Bounds on the lowest ²B₂ and ⁴B₂ levels of three electrons on charges 1, 3/2, 1 and 1 (60° rhombus, R = 2 bohr)

Three electrons move in the continuum around fixed point charges: X(1), X(2), X(3) and X(4) go round a rhombus of side R, whose angle at X(1) is 60°, where R = 2. In atomic units Ĥ = h₁ + h₂ + h₃ + 1/r₁₂ + 1/r₁₃ + 1/r₂₃, with h = −∇²/2 − 1/r_X(1) − (3/2)/r_X(2) − 1/r_X(3) − 1/r_X(4). Energies omit the Coulomb energy among the centres, 2·1/2 + 3·(3/2)/2 + 1/3.464 ≈ 3.539. The point group is C2v, with X(1) at (0, 1.73, −0.11), X(2) at (0, 0, 0.89), X(3) at (0, −1.73, −0.11) and X(4) at (0, 0, −1.11). In each of the sectors ²B₂ (transforming like y) and ⁴B₂, the levels are E₀ ≤ E₁ ≤ …, with each multiplet counted once. Enclose E₀.

Bounds are rounded outwards (lower ones and ρ down, upper ones up). Percentage gaps come from the printed numbers.

The simplest bound unites the centres. With the hydrogen-like g_A = −∇²/2 − 4.5/r_A, h = (2/9)g_X(1) + (1/3)g_X(2) + (2/9)g_X(3) + (2/9)g_X(4), so dropping the repulsion and filling each g's shells gives at least −22.78125 for doublets (1s² 2s) and −15.1875 for quartets (1s 2s 2p). The states of h below −0.514 are counted by the eigenvalues above 1 of its Birman–Schwinger kernel. Expanding that in 1540 Sturmians, with a bound on the rest, shows that eigenvalue number 29 is at most 0.967, so there are only 28: 12×a₁ + 7×b₂ + 6×b₁ + 3×a₂. Gaussian orbitals |i⟩ approximate those, and 2×b₁ + 4×a₁ + 2×b₂ + a₂ more allow for correlation. Bounds on their residuals prove h ≥ Σ eᵢ|i⟩⟨i| − 0.514(1 − P), where P projects on all 37. These are the main ones used below, with their radius about the centre of charge, their mean inverse distance from each kind of centre (which shows where they sit) and their e:

orbital | √⟨r²⟩ | ⟨1/r_X(1)⟩ | ⟨1/r_X(2)⟩ | ⟨1/r_X(4)⟩ | e
1a₁ | 1.28 | 0.56 | 1.31 | 0.66 | −2.7355
2a₁ | 1.66 | 0.52 | 0.87 | 0.98 | −1.9969
1b₂ | 1.94 | 0.78 | 0.55 | 0.52 | −1.9304
3a₁ | 2.27 | 0.70 | 0.52 | 0.63 | −1.4865
1b₁ | 2.1 | 0.44 | 0.56 | 0.50 | −1.4634
4a₁ | 2.9 | 0.38 | 0.49 | 0.43 | −1.1570
2b₂ | 2.7 | 0.43 | 0.46 | 0.43 | −1.0837
1a₂ | 3.0 | 0.40 | 0.38 | 0.37 | −0.9986
3b₂ | 3.9 | 0.36 | 0.33 | 0.31 | −0.8999

Without repulsion a configuration has its bare energy, the sum of its e. Bazley's projection restores part of the repulsion: by Cauchy–Schwarz, 1/r₁₂ is at least the operator that is (Q r₁₂ Q)⁻¹ on a set Q of orbital pairs and 0 elsewhere. One use of it is to split Ĥ into pairs, as half the sum of hᵢ + hⱼ + 2/rᵢⱼ. Each term is then above −3.818 (³A₁) as a triplet and −4.177 (¹A₁) as a singlet. That gives (3/4)(−3.818 − 4.177) ≥ −5.997 for doublets, which have on average 3/2 pairs of each kind, and (3/2)(−3.818) ≥ −5.727 for quartets, whose three pairs are all triplets. With the three projected repulsions kept together, a state with an electron outside P is only known to lie above the other two electrons' bound plus that electron's −0.514. That is a ceiling on the bounds, at −4.761 − 0.514 = −5.275 for doublets and −4.261 − 0.514 = −4.775 for quartets. With all pairs in Q, the sectors with the lowest bounds are:

sector | lowest configuration | bare | configurations | E₀ ≥
²B₂ | (1a₁)² 1b₂ | −2.7355 − 2.7355 − 1.9304 = −7.4014 | 4288 | −5.777
²A₁ | (1a₁)² 2a₁ | −2.7355 − 2.7355 − 1.9969 = −7.4679 | 4512 | −5.738
²B₁ | (1a₁)² 1b₁ | −2.7355 − 2.7355 − 1.4634 = −6.9344 | 4144 | −5.366
²A₂ | (1a₁)² 1a₂ | −2.7355 − 2.7355 − 0.9986 = −6.4696 | 3928 | ceiling
⁴B₂ | 1a₁ 2a₁ 1b₂ | −2.7355 − 1.9969 − 1.9304 = −6.6628 | 1982 | −5.339
⁴A₁ | 1a₁ 2a₁ 3a₁ | −2.7355 − 1.9969 − 1.4865 = −6.2189 | 1968 | −4.952
⁴B₁ | 1a₁ 2a₁ 1b₁ | −2.7355 − 1.9969 − 1.4634 = −6.1958 | 1928 | −4.898
⁴A₂ | 1a₁ 1b₂ 1b₁ | −2.7355 − 1.9304 − 1.4634 = −6.1293 | 1892 | −4.881

The next bare energies in ²B₂ are 1a₁ 2a₁ 1b₂ at −6.6628, (1a₁)² 2b₂ at −6.5547 and (1a₁)² 3b₂ at −6.3709. The next bare energies in ⁴B₂ are 1a₁ 1b₂ 3a₁ at −6.1524, 1a₁ 1b₂ 4a₁ at −5.8229 and 1a₁ 2a₁ 2b₂ at −5.8161. With Q limited to pairs of the lowest orbitals (47 s in all), the ceiling and the first two levels' bounds are:

orbitals | ²B₂ ceiling | E₀ ≥ | E₁ ≥ | ⁴B₂ ceiling | E₀ ≥ | E₁ ≥
2 | −5.334 | −6.750 | −6.225 | −5.180 | −6.225 | −6.153
3 | −5.327 | −5.897 | −5.865 | −4.808 | −5.738 | −5.408
4 | −5.319 | −5.889 | −5.847 | −4.808 | −5.399 | −5.399
6 | −5.308 | −5.878 | −5.836 | −4.799 | −5.392 | −5.368
9 | −5.306 | −5.827 | −5.692 | −4.795 | −5.378 | −5.181
13 | −5.302 | −5.817 | −5.507 | −4.791 | −5.369 | −4.996
28 | −5.297 | −5.807 | ceiling | −4.787 | −5.360 | −4.976
32 | −5.283 | −5.789 | ceiling | −4.780 | −5.351 | −4.958
37 | −5.275 | −5.777 | ceiling | −4.775 | −5.339 | −4.954

For a normalized ψ of K symmetrized correlated Gaussians, λ = ⟨Ĥ⟩ is an upper bound and r = (Ĥ − λ)ψ is the residual. If λ < ρ ≤ E₁, then (Ĥ − E₀)(Ĥ − ρ) ≥ 0, which gives Temple's E₀ ≥ λ − ‖r‖²/(ρ − λ). Even with half its kinetic energy, h is certified to stay above −4.1. So with T the electrons' kinetic energy and any s > 0, Ĥ + c ≥ (T + s)/2 for c = 12.3 + s/2. Dividing the product by Ĥ + c discounts the residual's short wavelengths, and gives the weighted bound E₀ ≥ λ − μ(ρ + c)/(ρ − λ) for a certified μ ≥ 2⟨r|(T + s)⁻¹|r⟩. Both norms are rounded up far enough to cover the rounding of λ.

²B₂ has ρ = −5.275, s = 2 and c = 13.3:

K | λ | ‖r‖² | μ | Temple's bound | weighted bound | seconds
2 | −5.533 | 2.58 | 0.278 | −15.6 | −14.181 | 0.3
4 | −5.623 | 2.38 | 0.177 | −12.47 | −9.705 | 0.5
8 | −5.688 | 1.49 | 0.0668 | −9.30 | −6.986 | 1.2
16 | −5.712 | 1.18 | 0.0345 | −8.42 | −6.346 | 2.8
32 | −5.724 | 0.771 | 0.0153 | −7.45 | −5.998 | 8.0
64 | −5.7300 | 0.515 | 0.00518 | −6.87 | −5.8214 | 31
128 | −5.7318 | 0.279 | 0.00162 | −6.343 | −5.7603 | 110

In the last row ρ − λ = 0.4568, so the weighted bound subtracts 0.00162·8.025/0.4568 ≤ 0.0285.

⁴B₂ has ρ = −4.954, s = 2 and c = 13.3:

K | λ | ‖r‖² | μ | Temple's bound | weighted bound | seconds
2 | −5.118 | 2.56 | 0.255 | −20.8 | −18.096 | 0.2
4 | −5.219 | 2.43 | 0.144 | −14.39 | −9.755 | 0.5
8 | −5.272 | 1.79 | 0.0717 | −10.91 | −7.154 | 1.2
16 | −5.299 | 1.29 | 0.0325 | −9.04 | −6.086 | 3.1
32 | −5.311 | 0.859 | 0.0125 | −7.72 | −5.604 | 9.9
64 | −5.3159 | 0.427 | 0.00359 | −6.50 | −5.3987 | 32
128 | −5.3172 | 0.253 | 0.00108 | −6.014 | −5.3421 | 110

In the last row ρ − λ = 0.3632, so the weighted bound subtracts 0.00108·8.346/0.3632 ≤ 0.0249.

Here are the lower bounds together. In brackets is each one's gap to the best upper bound, relative to the ionization energy (the ion's ground energy, from a separate trial function, less this level's upper bound: −4.734 + 5.731 = 0.997 for ²B₂) and the mean electron repulsion (1.256 for ⁴B₂).

method | ²B₂ | ⁴B₂
united centres | −22.782 (1710%) | −15.188 (786%)
bare | −7.4014 (167%) | −6.6628 (107%)
pairs | −5.997 (27%) | −5.727 (33%)
Bazley, 37 orbitals | −5.777 (4.5%) | −5.339 (1.7%)
Temple | −6.343 (61%) | −6.014 (55%)
weighted | −5.7603 (2.9%) | −5.3421 (2.0%)
E₀ ∈ | [−5.7603, −5.7318] | [−5.339, −5.3172]

⁴B₂ − ²B₂ is in [0.3928, 0.4431], and the first row whose bound on ⁴B₂ proves that order is "pairs". Adding at most 3.539 for the centres puts ²B₂ below −2.192, at least 0.067 below separated centres with one 1s electron on a charge 3/2, one 1s electron on a charge 1 and one 1s electron on another charge 1 (−9/8 − 1/2 − 1/2 = −2.125), which is not the only way to break up. Adding at least 3.538 for the centres puts ⁴B₂ above −1.801, at least 0.324 above separated centres with one 1s electron on a charge 3/2, one 1s electron on a charge 1 and one 1s electron on another charge 1. With only ²A₁ ≥ −5.738 from Bazley's projection, this does not prove ²B₂ to be the lowest doublet. The lowest quartet is ⁴B₂, as the same methods give ⁴A₁ ≥ −4.952, ⁴B₁ ≥ −4.898 and ⁴A₂ ≥ −4.881. The last trial functions have these means, which are not bounds (Σ runs over the electrons or their pairs, and equivalent centres are averaged):

state | kinetic energy | r₁₂ | Σ1/rᵢⱼ | Σ1/r_X(1) | Σ1/r_X(2) | Σ1/r_X(4)
²B₂ | 2.356 | 2.50 | 1.475 | 1.886 | 2.625 | 1.854
⁴B₂ | 2.850 | 2.72 | 1.256 | 1.819 | 2.542 | 1.971